Saturation field of competing exchange on the square-kagome lattice, J = (−1, 0.8)

Spins 1/2 sit on the infinite square-kagome lattice (corner-sharing triangles around squares and octagons). Its 2D cell has six sites (A1, A2, B1 to B4), and B2(0,1) is B2 shifted by (0,1) cells. Each cell's twelve bonds form two symmetry classes:
class 1, J₁ = −1: A1–B1, A1–B2(0,1), A1–B3, A1–B4(0,1), A2–B1(−1,0), A2–B2(−1,0), A2–B3, A2–B4 (making a connected net)
class 2, J₂ = 0.8: B1–B2, B1–B3, B2–B4, B3–B4 (making squares)
H = Σ J Sᵢ·Sⱼ − h Σ Sᶻᵢ counts each bond once, with ħ = 1. Bound h*, the least h at which the fully polarized state is a ground state.

Bounds are rounded outwards (lower ones down, upper ones up), and a tiny safety margin can shift even round values. Gaps come from the printed bounds.

Let p₁, p₂ average the singlet projector Π = 1/4 − S·S by class, and n average ν = 1/2 − Sᶻ. A cell's energy exceeds the polarized state's by 8p₁ − 3.2 p₂ + 6hn. Since 0 ≤ Πᵢⱼ ≤ νᵢ + νⱼ, and the antiferromagnetic couplings sum to 0 at A1 and 1.6 at B1, h* ≤ 1.6.

Give a magnon, or one flipped spin, the amplitudes u = 0, 0, 1, −1, −1, 1 on A1, A2, B1, B2, B3, B4 in every cell. A bond's Π is then (Δu)²/2, and by class Σ(Δu)² is 8 × 1² = 8 and 4 × 2² = 16. So h* ≥ (−8 + 0.8 × 16)/(2 × 4) = 3/5 = 0.6.

A search for compact bound states of two, three or four magnons found none that beats one magnon.

Spread the coefficients of 8p₁ − 3.2 p₂ + 6hn over a cluster to make an operator W, perhaps with added terms whose weights cancel over equivalent places. If W ≥ 0, then summing its symmetry copies shows that no state lies below the polarized one, so h* ≤ h. Here is one of 12 clusters tried with tuned weights, the best trade-off of bound and simplicity in its size range:
I, A1 with its four neighbours: A1, B1, B3, B2(0,1), B4(0,1)
The table has the best h at which a search by Newton's method certified each, to 0.001, with the number of free weights in brackets.
cluster | sites | equal weights | tuned weights | added pair terms | added three-site terms | gap relative to 0.600 | seconds
I | 5 | 0.601 | none free | none free | none free | 0.17% | 0.2

At h = 0.61, number the sites of I from 1 to 5 and share out these weights evenly:
Π, class 1, total 8: 8 over 1–2, 1–3, 1–4, 1–5
Π, class 2, total −3.2: −3.2 over 2–3, 4–5
ν, A sites, total 1.22: 1.22 over 1
ν, B sites, total 2.44: 2.44 over 2, 3, 4, 5
With 1 to 5 flipped spins, W's lowest levels are 0.010, 0.020, 1.2, 2.5, 3.7. Interval Cholesky factorization proves W ≥ 0.0099 outside the polarized state, where it vanishes, so h* ≤ 0.61. The table's 0.601 comes from a separate certificate at that h, with equal weights.

The best upper bound is the table's entry for I with equal weights, whose certificate isn't printed. So 0.600 ≤ h* ≤ 0.601. The two sides are only 0.001 apart.